How small can Md¹⁹⁺ be?

The mendelevium ion Md¹⁹⁺ has 82 electrons and a fixed nucleus, with H = Σᵢ(−½∇ᵢ² − 101/rᵢ) + W (continuum, nonrelativistic, atomic units), where W sums 1/rᵢⱼ over 3321 pairs. What do bounds on energies prove about ⟨Σrᵢ⟩, ⟨Σrᵢ²⟩ and ⟨Σ1/rᵢ²⟩ in an exact ground state, of energy E?

Bounds are rounded outwards (lower ones down, upper ones up), as are the two percentages that pin ⟨Σ1/rᵢ²⟩. The gap and percentages come from the printed numbers.

The Hartree–Fock determinant [Xe] 4f¹⁴ 5d¹⁰ 5f⁴ ⁵I gives E ≤ −31916. So for an observable A and any number t, a lower bound L on H + tA gives, in the ground state, t⟨A⟩ ≥ L − E ≥ L + 31916. Smearing the 82 electrons to Gaussians of width s lowers their repulsion, and their difference from a screening charge (charges q shaped like exp(−r²/a²)) has a positive Coulomb energy. Dropping that square gives Onsager's inequality W ≥ Σᵢu(rᵢ) − D, with u(r) = maxₛ[Σq erf(r/√(a² + s²))/r − 1/(√(2π)s)] and D = ΣΣqq′/√(π(a² + a′²)). That leaves independent electrons, whose lowest levels we add up. At t = 0, (q, a) = (3.2, 0.019), (13, 0.068), (33.3, 0.2), (32.3, 0.53) gives D ≤ 11028.55 (the unrounded sum of self-energies near 215, 991, 2212, 785 and cross terms near 665, 599, 220, 2312, 887, 2142). At a few radii, with one term for each Gaussian and the smeared electron's self-energy last, adding the terms as rounded:

r | best s | u(r) | screened charge 101 − ru
0.01 | 0.011 | 154 + 211 + 187 + 69 − 36 = 585 | 95.2
0.03 | 0.016 | 97 + 198 + 186 + 69 − 25 = 525 | 85.3
0.1 | 0.034 | 32.0 + 121.8 + 171.2 + 67.8 − 11.7 = 381.1 | 62.9
0.3 | 0.082 | 10.7 + 43.3 + 105.5 + 61.5 − 4.9 = 216.1 | 36.2
1 | 0.32 | 3.20 + 13.00 + 33.29 + 31.58 − 1.25 = 79.82 | 21.2

Lower bounds on the filled levels of −½∇² − 101/r + u are 1s² −4530.68, 2s² −819.87, 2p⁶ −798.34, 3s² −226.89, 3p⁶ −215.67, 3d¹⁰ −194.15, 4s² −72.45, 4p⁶ −66.98, 4d¹⁰ −56.56, 4f¹⁴ −41.97, 5s² −27.75, 5p⁶ −25.38, 5d¹⁰ −21.06, 5f⁴ −15.54, so E ≥ −21360.94 − 11028.55 ≥ −32390. That gap, 474 or 1.5% of the upper bound's size, gets divided by t, so t can't be small, while a large t distorts the atom.

The virial theorem puts the kinetic energy at T ≤ 32390. Hardy's inequality gives ⟨Σ1/rᵢ²⟩ ≤ 8T ≤ 259120. Filling oscillator shells, 2 × 1.5 + 6 × 2.5 + 12 × 3.5 + 20 × 4.5 + 30 × 5.5 + 12 × 6.5 = 393, gives ⟨Σrᵢ²⟩ ≥ 393²/2T ≥ 2.3. Filling hydrogenic ones gives ⟨Σ1/rᵢ⟩ ≤ 2√((2/2 + 8/8 + 18/18 + 32/32 + 22/50)T) ≤ 759, so ⟨Σrᵢ⟩ ≥ 82²/759 ≥ 8.8. Adding tA to the one-electron potential, and refitting the screening, gives, around the best t:

A | t | L | ⟨A⟩
Σ1/rᵢ² | −0.015 | −33267 | ≤ 90067
Σ1/rᵢ² | −0.03 | −34280 | ≤ 78800
Σ1/rᵢ² | −0.07 | −38091 | ≤ 88215
Σ1/rᵢ² | 0.03 | −30925 | ≥ 33033
Σ1/rᵢ² | 0.07 | −29379 | ≥ 36242
Σ1/rᵢ² | 0.15 | −27093 | ≥ 32153
Σrᵢ | 100 | −29973 | ≥ 19.4
Σrᵢ | 200 | −27835 | ≥ 20.4
Σrᵢ | 500 | −22264 | ≥ 19.3
Σrᵢ² | 150 | −30887 | ≥ 6.8
Σrᵢ² | 300 | −29770 | ≥ 7.1
Σrᵢ² | 700 | −27561 | ≥ 6.2

With the term 300r², (q, a) = (2.3, 0.016), (9.7, 0.053), (20.6, 0.14), (49.1, 0.3) gives D ≤ 13231.30 and, per electron, the lower bounds 1s² −4480.22, 2s² −773.56, 2p⁶ −751.27, 3s² −182.91, 3p⁶ −171.69, 3d¹⁰ −150.21, 4s² −18.64, 4p⁶ −13.49, 4d¹⁰ −4.09, 4f¹⁴ 7.66, 5s² 60.17, 5p⁶ 62.52, 5d¹⁰ 66.23, 5g⁴ 67.26, so H + tA ≥ −16538.32 − 13231.30 ≥ −29770. Hence ⟨Σrᵢ²⟩ ≥ (−29770 + 31916)/300 ≥ 7.1. Compared with t = 0, this filling has 4 more in 5g, with 4 fewer in 5f.

With the term 200r, (q, a) = (2.5, 0.017), (10, 0.055), (26.6, 0.15), (42.7, 0.33) gives D ≤ 13164.19 and, per electron, the lower bounds 1s² −4476.49, 2s² −761.45, 2p⁶ −740.61, 3s² −161.05, 3p⁶ −150.61, 3d¹⁰ −130.85, 4s² 9.49, 4p⁶ 14.44, 4d¹⁰ 23.48, 4f¹⁴ 34.94, 5s² 83.27, 5p⁶ 85.68, 5d¹⁰ 89.75, 5f⁴ 93.88, so H + tA ≥ −14670.58 − 13164.19 ≥ −27835. Hence ⟨Σrᵢ⟩ ≥ (−27835 + 31916)/200 ≥ 20.4.

The term −0.03/r² lowers the effective l of s states to √(¼ − 0.06) − ½ = −0.064. Then (q, a) = (3.1, 0.018), (12.9, 0.065), (33.6, 0.2), (31.9, 0.52) gives D ≤ 11118.36 and, per electron, the lower bounds 1s² −5239.61, 2s² −894.72, 2p⁶ −818.00, 3s² −244.34, 3p⁶ −220.19, 3d¹⁰ −196.21, 4s² −77.22, 4p⁶ −68.08, 4d¹⁰ −56.95, 4f¹⁴ −42.11, 5s² −29.32, 5p⁶ −25.86, 5d¹⁰ −21.34, 5f⁴ −15.76, so H + tA ≥ −23160.78 − 11118.36 ≥ −34280. Hence ⟨Σ1/rᵢ²⟩ ≤ (−34280 + 31916)/(−0.03) ≤ 78800.

For comparison, per electron in the determinant's (not canonical) orbitals:

subshell | ⟨1/r²⟩ | ⟨r⟩ | ⟨r²⟩
1s | 20214 | 0.0150 | 0.000299
2s | 2310 | 0.0624 | 0.00455
2p | 772 | 0.0525 | 0.00333
3s | 552 | 0.154 | 0.0270
3p | 185 | 0.146 | 0.0245
3d | 109 | 0.126 | 0.0184
4s | 157 | 0.322 | 0.117
4p | 52.5 | 0.320 | 0.116
4d | 30.0 | 0.313 | 0.112
4f | 19.0 | 0.294 | 0.0994
5s | 45.1 | 0.636 | 0.450
5p | 15.0 | 0.653 | 0.475
5d | 8.05 | 0.691 | 0.537
5f | 4.39 | 0.773 | 0.678
sum over all 82 | 54457 | 27.9 | 15.7

So ⟨Σ1/rᵢ²⟩, of which 1s supplies 74%, is pinned between 66% and 145% of the determinant's value. The bound on ⟨Σrᵢ⟩ reaches 73% (from T alone, 32%), and that on ⟨Σrᵢ²⟩, of which 5d supplies 34%, reaches 45% (from T alone, 15%). Neither gets an upper bound, since for t < 0 the energy is unbounded below.